Exactly solvable pieces for the spin-2 Heisenberg model on the simplex-decorated hyperoctagon lattice, J = (1, 1)

Spins 2 sit on the infinite hyperoctagon lattice with every site replaced by a fully connected group of sites, one for each of its bonds. Its 3D cell has twelve sites (A1 to A12), and A11(0,0,1) is A11 shifted by (0,0,1) cells. Each cell's 18 bonds form two symmetry classes:
class 1, J₁ = 1: A1–A9, A1–A11, A2–A3, A2–A4, A3–A4, A5–A7, A5–A8, A6–A10, A6–A12, A7–A8, A9–A11, A10–A12 (making triangles)
class 2, J₂ = 1: A1–A2, A3–A5, A4–A6, A7–A11(0,0,1), A8–A10(−1,0,0), A9–A12(0,1,0) (making dimers)
H = Σ J Sᵢ·Sⱼ counts each bond once, with ħ = 1. Bound the ground-state energy per site, e.

Decimal bounds are rounded outwards (lower ones down, upper ones up). Gaps and percentages come from the printed numbers.

Let cₖ be the mean of ⟨S·S⟩ over class k. The classes have 1 and 1/2 bonds per site, so e = c₁ + (1/2)c₂. An operator inequality on a small piece, averaged over its symmetry copies, constrains c₁ and c₂ in any state. Minimizing e under such constraints gives a lower bound. A piece's sites are numbered as listed, and a sum of spins shares its letter with its quantum number.

Single bonds allow −6 ≤ c₁, c₂ ≤ 4, so e ≥ −9, with the optimum c = (−6, −6).

Stars.
(a) On the three-arm star {A1, A2, A9, A11}, K = S₂+S₃+S₄ and T = S₁+K give S₁·K = (1/2)T(T+1) − (1/2)K(K+1) − 3, with minimum −14 at (K, T) = (6, 4) (next −12 at (5, 3), then −10 at (4, 2)). Its bonds 1–3, 1–4 (class 1) and 1–2 (class 2) give 2c₁ + c₂ ≥ −14, which the last optimum's −18 violates.
By (a), e = (1/2)(2c₁ + c₂) ≥ −7, now at c = (−4, −6).

Simplices.
(b) On the triangle {A1, A9, A11}, T = S₁+S₂+S₃ gives S₁·S₂ + S₁·S₃ + S₂·S₃ = (1/2)T(T+1) − 9, with minimum −9 at T = 0 (next −8 at 1, then −6 at 2). Its three bonds of class 1 give 3c₁ ≥ −9, which the last optimum's −12 violates.
By c₂ ≥ −6 and (b), e = (1/2)c₂ + (1/3)(3c₁) ≥ −3 − 3 = −6, now at c = (−3, −6).

Pieces with weighted inner bonds.
(c) On the tailed triangle {A1, A2, A9, A11}, K = S₃+S₄, L = S₂+K and T = S₁+L give 3S₁·L + 2S₃·S₄ = (3/2)T(T+1) − (3/2)L(L+1) + K(K+1) − 21, with minimum −36 at (K, L, T) = (2, 4, 2) and (3, 5, 3) (next −34 at (1, 3, 1) and (4, 6, 4)). Its bonds 1–3, 1–4, 3–4 (class 1) and 1–2 (class 2), counted with their weights, give 8c₁ + 3c₂ ≥ −36, which the last optimum's −42 violates.
By c₂ ≥ −6 and (c), e = (1/8)c₂ + (1/8)(8c₁ + 3c₂) ≥ −3/4 − 9/2 = −21/4, now at c = (−9/4, −6).

Trial states give upper bounds.
Point the spins in a plane, with A1 at 0°, A2 at 180°, A3 at 60°, A4 at 300°, A5 at 240°, A6 at 120°, A7 at 0°, A8 at 120°, A9 at 120°, A10 at 0°, A11 at 240°, A12 at 240°, and turn them by 60°, 60° and 300° per cell along the three axes. Then c₁ = 4cos 120° and c₂ = 4cos 180°, so e ≤ −4.
Put A2, A5, A6, A9, A10 and A11 down and A1, A3, A4, A7, A8 and A12 up in every cell. Then 8 of 12 and 6 of 6 bonds are antiparallel, so c = (−4/3, −4) and e ≤ −10/3 < −3.3333.
On each antiparallel bond, with i up and j down, now apply exp(−2iθ SˣᵢSʸⱼ), and write s = sin θ, u = cos θ. These gates commute, and a partner of spin S shortens a site's mean spin by u^(2S). Summing 2S over a site's partners gives m = 12 (A1, A2, A5, A12) and 8 (A3, A4, A6, A7, A8, A9, A10, A11). With g = uᵐ⁻¹, a gated bond's ⟨S·S⟩ is multiplied by gᵢgⱼ + s(gᵢ + gⱼ), and any other's by u^(2S) for each partner that its ends don't share:
  c₁ = (4/3)u⁸ − (8/3)u¹⁸ − (8/3)su⁷ − (8/3)su¹¹
  c₂ = −2u¹⁴ − (4/3)u¹⁸ − (2/3)u²² − (16/3)su⁷ − (8/3)su¹¹
At s = 0.12, c ≈ (−1.68177, −4.44920) and e ≤ −3.9063.
Or isolate the two-arm stars {A2, A1, A4}, {A5, A3, A7}, {A10, A6, A8(1,0,0)} and {A9, A11, A12(0,1,0)}, repeated in every cell. Rotation-averaged ground states make all other bonds vanish. On {A2, A1, A4}, K = S₂+S₃ and T = S₁+K give S₁·K = (1/2)T(T+1) − (1/2)K(K+1) − 3, with minimum −10 at (K, T) = (4, 2). So e ≤ (−4 × 10)/12 = −10/3 < −3.3333.

Each row keeps the pieces above it, except in the last column. Gaps run from the exact fractions above to the −4 of the coplanar state, relative to its magnitude.
pieces added | inequalities kept for these pieces (the strongest for each left side) | e ≥ | gap | e ≥ from these and single bonds
single bonds | 4 | −9.0000 | 125% | −9.0000
stars | 3 | −7.0000 | 75% | −7.0000
simplices | 1 | −6.0000 | 50% | −6.0000
pieces with weighted inner bonds | 10 | −5.2500 | 31% | −5.2500
Of the inequalities kept in all rows together, eleven aren't printed above, as no bound in the table needs them.

So −5.2500 ≤ e ≤ −4.0000. The coplanar state, with c = (−2, −4), leaves slack 2 in c₂ ≥ −6 and 8 in (c). Multiplied by 1/8 and 1/8, that is 20% and 80% of the gap of 5/4. With e ≤ −4, the inequalities above force −3.000 ≤ c₁ ≤ −1.000; c₂ ≤ −2.000.

Varying J₂ alone needs no new inequality. The bound is then a broken line:
J₂ | optimal c | e ≥
0 to 3/4 | (−3, −4) | −3 − 2J₂
3/4 to 2 | (−9/4, −6) | −9/4 − 3J₂